62 electrons in a three-dimensional parabolic dot

N = 62 electrons have H = Σ½(pᵢ² + rᵢ²) + ΣV(rᵢⱼ) on ℝ³, in oscillator units, with V = 0.25/r for each of 1891 pair distances r. This is Hooke's atom with ω = 16 in atomic units. E is the ground-state energy.

Bounds are rounded outwards (lower ones down, upper ones up), and the constants in the tangent and Onsager bounds in the safe direction. Gaps come from the printed numbers.

Filling shells gives 2 × 1.5 + 6 × 2.5 + 12 × 3.5 + 20 × 4.5 + 22 × 5.5 = 271 for V = 0, of which 269.5 is internal. Keeping fractions x of the internal kinetic energy and y of the trap leaves 269.5√(xy).

Tangent: convexity in r² gives 1/r ≥ 3/(2 × 3.4) − r²/(2 × 3.4³). Over 1891 pairs that uses 62 × 0.25/3.4³ ≤ 0.39437 of the trap, so E ≥ 1.5 + 269.5√0.60563 + 709.125/3.4, at least 419.79.

Pairs: give them 0.02 of the kinetic energy and 0.4 of the trap, as 0.04p²/62 + 0.4r²/124 + 0.25/r each. Its levels are certified to be at least 0.1133 if even and 0.1134 if odd, and the Young diagram [2³¹] allows the most even pairs, (1891 − 899)/2 = 496. So E ≥ 1.5 + 269.5√(0.98 × 0.6) + 496 × 0.1133 + 1395 × 0.1134 ≥ 422.54. Giving them everything, as Hall and Post do, yields 355.39.

Onsager: centre a countercharge 62 on the centre of mass, ρ = 0, filling a ball of radius 3.25. Its potential is at least 93(1 − ρ²/31.6875)/3.25, and its self-energy is 2306.4/3.25. Spreading each electron in a ball of radius 3.25/∛62 costs at most 0.9∛62/3.25. As field energy is positive, ΣV + 0.45153 × ½Σρᵢ² ≥ 0.25 × (1064.492 − 67.954) up to rounding, so E ≥ 1.5 + 269.5√0.54847 + 249.134, at least 450.22.

From above, average the C(30, 22) determinants of least quanta at internal frequency Ω. By relative quanta q, with 1/r in units of √(Ω/2π):
q | pairs | ⟨1/r⟩ | product
0 | 340703/3712 | 2 | 183.568
1 | 220743/464 | 4/3 | 634.319
2 | 176199/928 | 7/6 | 221.515
3 | 15735/29 | 1 | 542.586
4 | 273605/1856 | 11/12 | 135.132
5 | 141183/464 | 5/6 | 253.561
6 | 53935/928 | 25/32 | 45.406
7 | 17325/232 | 35/48 | 54.452
8 | 24255/3712 | 133/192 | 4.526
The sum is 2075.065, so the energy is 1.5 + 134.75(Ω + 1/Ω) + 206.958√Ω, and Ω = 0.73 gives E ≤ 461.29.

Relative to the shift 461.29 − 271, the gaps are 22% for the tangent, 20% for pairs and 5.8% for Onsager, so 450.22 ≤ E ≤ 461.29.

For other N:
N | free | tangent point | tangent bound | radius | Onsager | Ω | upper
31 | 109.5 | 2.95 | 150.84 | 2.8 | 157.76 | 0.79 | 162.37
61 | 265.5 | 3.35 | 409.88 | 3.25 | 439.29 | 0.73 | 450.15
63 | 276.5 | 3.4 | 429.79 | 3.25 | 461.22 | 0.72 | 472.49
124 | 678 | 3.95 | 1202.40 | 3.8 | 1321.51 | 0.65 | 1348.14